Stark shift of malononitrile at 8 kV/cm

Treat malononitrile (SMILES N#CCC#N) as a rigid rotor with principal axes a, b and c, ignoring nuclear spin. Its calculated dipole (B3LYP/def2-SVPD) is 3.85 D along the b axis. With no angular momentum about the field, a state is a function of the field's direction n = (x, y, z) in the frame (a, b, c). In GHz, with its rounded rotational constants, a coupling of 0.5034 per D·kV/cm and L = −i n×∇ on the unit sphere,

H = 21.1 L_x² + 2.9 L_y² + 2.59 L_z² − 15.5y.

Bound its lowest eigenvalue E, and how well 8 kV/cm orients the dipole. All claims are about this model, not about experiment.

Bounds, including derived ones and any figure marked "at least", are rounded outwards (lower ones down, upper ones up). Gaps and percentages come from the printed bounds.

The field term alone gives E ≥ −15.5. To use the kinetic energy, take Barta's bound E ≥ min Hψ/ψ with ψ = exp(k·n). The linear part of this local energy is (23.69k_y − 15.5)y, when k_x = k_z = 0, and the rest is −21.1(n×k)_x² − 2.9(n×k)_y² − 2.59(n×k)_z². Cancelling the linear part, with k ≈ (0, 0.654, 0), proves E ≥ −9.04. The better choice k = (0, 0.45, 0) has

Hψ/ψ ≈ −4.84y − 0.524x² − 4.273z².

Add 4.28(x² + y² + z² − 1), which is zero, and complete the squares:

3.756x² + 4.28(y − 0.5654)² + 0.00725z² − 5.648.

Done in exact fractions, this gives E ≥ −5.65.

From above, k = (0, 0.6, 0) has |⟨n⟩| = coth 2|k| − 1/(2|k|) = 0.366204, with |k| = 0.600000, and energy (0.366204/0.600000)(11.845·0.6² − 15.5·0.6). Hence E ≤ −3.073.

For a convergent ladder, keep the spherical harmonics up to J, and within the rest replace the field term by its minimum, −15.5. That lowers H and leaves only shell J + 1 coupled; higher shells lie above 2.59(J + 2)(J + 3) − 15.5. At J = 0 the coupled levels solve E = −15.5²/[3(8.19 − E)], the rest of shell 1 lies at −10.01 and 8.50, and the bound is the least of all these.

J | lower | Ritz (upper) | gap/|E| | time
0 | −11 | 0 | 349% | 5 ms
1 | −3.50 | −3.00 | 16% | 4 ms
2 | −3.1494 | −3.1426 | 0.22% | 5 ms
3 | −3.147428 | −3.147353 | 0.0024% | 8 ms
4 | −3.1474111 | −3.1474106 | 1.6×10⁻⁵% | 9 ms
5 | −3.1474110 | −3.1474109 | 3.2×10⁻⁶% | 10 ms

So the exponentials miss E by 80% from below and 2.4% from above, and the ladder passes them at J = 1 and J = 2. Second-order perturbation theory, −(15.5²/23.69)/3 = −3.380, is too low by at least 0.23. Harmonic libration about the field, with quanta 8.960 and 25.58, gives half their sum less 15.5, or 1.77, too high by at least 4.9.

E is concave in the field, and its slope against the relative field is −15.5⟨cos⟩, for the angle between dipole and field. At 7.92 and 8.08 kV/cm it is at least −3.0888 and −3.20648, against at most −3.14741 midway. So (−3.0888 + 3.14741)/0.01 ≤ 15.5⟨cos⟩ ≤ (−3.14741 + 3.20648)/0.01, and for malononitrile ⟨cos⟩ lies in [0.3781, 0.3811]. The next eigenvalue of this H, 5.49 above E without a field, lies in [3.856687, 3.856688] by the last row's matrices, which is 7.00409 to 7.00410 above it.

Gaps and ratios use the printed bounds unless stated. Intermediate decimals and uncertified values are each rounded from full precision. The comparisons with E use the table's best bounds, which are tighter than the worked exponentials'.